A two-dimensional acceptor with heavy–light hole mixing

In effective atomic units H = ½p² + 0.2[(p_x² − p_y²)σ_x + 2p_xp_yσ_y] − 1/r, with Pauli matrices σ for the two hole subbands. Enclose E, the second level with F_z = L_z + σ_z = 1, in the 2D continuum.

Bounds are rounded outwards (lower ones down, upper ones up), and each ε up to which W ≥ 0 is proved is rounded down. Gaps and percentages come from the printed numbers.

The bands' inverse masses are 0.6 and 1.4. The kinetic energy is ½p·Gp for a 4×4 matrix G, whose symmetric choice has eigenvalues 0.2, 1 (×2) and 1.8. The momenta commute, so 0.4iε_abσ_z can be added to G_ab for free, which makes them 0.6 (×3) and 2.2.

The kinetic energy is at least 0.3p², and the sector's second Coulomb level has n = 3/2, so E ≥ −1/(2·0.6·1.5²) ≥ −0.3704.

To prove E ≥ ε, show that H − ε has at most one negative eigenvalue. For a share t of the kinetic energy, write H − ε = [t(p² + λ²)/2 − 1/r] + W. The bracket is diagonal in the Sturmians, which are Coulomb functions with the common exponent λ and ⟨1/r⟩ = 1. Its entries are tλn − 1, with n = radial nodes + |m| + ½, so only the first few are negative. W is a sum of squares ‖Xψ‖². Projecting each Xψ on a few Sturmians can only lower it, and leaves a finite matrix (Bazley–Fox).

Take t = 0.59, λ = 1 and ε = −0.2951, so that W = ½p·(G − 0.59)p + 0.0001. Drop the last term, which is positive. Let c₁ to c₁₀ be ψ's coefficients on (n, m, spin) = (1/2, 0, ↑), (3/2, 0, ↑), (5/2, 0, ↑), (5/2, 2, ↓), (7/2, 0, ↑), (7/2, 2, ↓), (9/2, 0, ↑), (9/2, 2, ↓), (11/2, 0, ↑), (11/2, 2, ↓). The bracket is nonnegative on all others, and on these it gives
  −0.705c₁² − 0.115c₂² + 0.475c₃² + 0.475c₄² + 1.065c₅² + 1.065c₆² + 1.655c₇² + 1.655c₈² + 2.245c₉² + 2.245c₁₀².
Projected on n ≤ 9/2, the term in p·(G − t)p adds
  0.09567(c₁ + (6/7)c₂ − (5/14)c₃ − 2.134c₄ − (1/2)c₅ − (10√30/41)c₆ − (9/14)c₇ − 0.9917c₈ − (5/14)c₉ − 0.5049c₁₀)²
  + 0.1757(c₂ + (3/4)c₃ + (5√6/41)c₄ − (7/12)c₅ − 1.559c₆ − (3/4)c₇ − (15√10/41)c₈ − (5/12)c₉ − 0.5891c₁₀)²
  + 0.2306(c₃ + (20√6/123)c₄ + (5/9)c₅ + 0.2969c₆ − c₇ − (20√10/41)c₈ − (5/9)c₉ − 0.7854c₁₀)²
  + 0.02447(c₄ + 0.4227c₆ − 0.06359c₈ − 0.03238c₁₀)²
  + 0.2278(c₅ + (4√30/41)c₆ − c₉ − (4√210/41)c₁₀)²
  + 0.02801(c₆ + 0.4604c₈ − 0.07659c₁₀)²
  + 0.02757(c₈ + (√21/7)c₁₀)²
  + 0.01476(c₁₀)².
The sum has the diagonal −0.609, 0.131, 0.817, 0.987, 1.45, 1.78, 2.02, 2.57, 2.59, 2.95. Eliminating c₁₀ down to c₁ gives the pivots 2.95, 2.51, 2.47, 1.88, 1.72, 1.31, 0.953, 0.653, 0.0071, −0.791. With only one negative pivot, E ≥ −0.2951.

Now every square is projected on n ≤ N + 1. The upper bound is Rayleigh–Ritz's on n ≤ N, with its own λ, and both are checked in interval arithmetic.
N | functions | λ | t | lower | upper | gap/binding | seconds, given λ
3/2 | 2 | 1 | 0.59 | −0.313 | −0.222 | 0.33 | 0.05
5/2 | 4 | 1 | 0.59 | −0.301 | −0.241 | 0.22 | 0.05
9/2 | 8 | 1 | 0.57 | −0.288 | −0.2687 | 0.070 | 0.05
13/2 | 12 | 1 | 0.56 | −0.2822 | −0.2725 | 0.035 | 0.05
19/2 | 18 | 1 | 0.55 | −0.2788 | −0.27388 | 0.018 | 0.06
27/2 | 26 | 1 | 0.55 | −0.2767 | −0.27419 | 0.0091 | 0.05
39/2 | 38 | 1 | 0.55 | −0.2756 | −0.27430 | 0.0047 | 0.06
55/2 | 54 | 1 | 0.54 | −0.27501 | −0.274337 | 0.0025 | 0.07
79/2 | 78 | 1 | 0.54 | −0.27468 | −0.274348 | 0.0012 | 0.08
111/2 | 110 | 1 | 0.54 | −0.27453 | −0.274350 | 6.6e-4 | 0.1
159/2 | 158 | 1 | 0.54 | −0.274436 | −0.274351 | 3.1e-4 | 0.2
The binding energy obeys 0.274351 ≤ −E ≤ 0.274436, and relative gaps use its lower end. The earlier lower bounds fall short of the best upper one by 35% (heaviest mass) and 7.6% (the worked projection).

At N = 159/2 and λ = 1, a small t leaves more Sturmians with tλn < 1, and a large t makes W ≥ 0 fail sooner:
t | 1/(tλ) | W ≥ 0 is proved up to ε = | lower
0.05 | 20.0 | −0.0250 | −0.2789
0.1 | 10.0 | −0.0500 | −0.2758
0.3 | 3.33 | −0.1500 | −0.27465
0.54 | 1.85 | −0.2700 | −0.274436
0.56 | 1.79 | −0.2800 | −0.28001

The best Ritz function's moments (uncertified) are ⟨1/r⟩ ≈ 0.549, ⟨r⟩ ≈ 2.82, ⟨p²⟩ ≈ 0.790 and ⟨σ_z⟩ ≈ 0.913. The weights of abs(m) = 0 and 2 are 0.9567 and 0.0433.

Other levels, bounded the same way:
sector | level | lower | upper | level − E ≥ | ≤
F_z = 2 | 1 | −0.26494 | −0.26493 | 0.00941 | 0.00951
F_z = 3 | 1 | −0.09882 | −0.09881 | 0.17553 | 0.17563
F_z = 1 | 1 | −2.30344 | −2.30316 | −2.02909 | −2.02872

Varying a factor on the mixing:
factor | binding at least | at most
0.3 | 0.22635 | 0.22639
0.6 | 0.23933 | 0.23938
0.9 | 0.26323 | 0.26332
1 | 0.27435 | 0.27444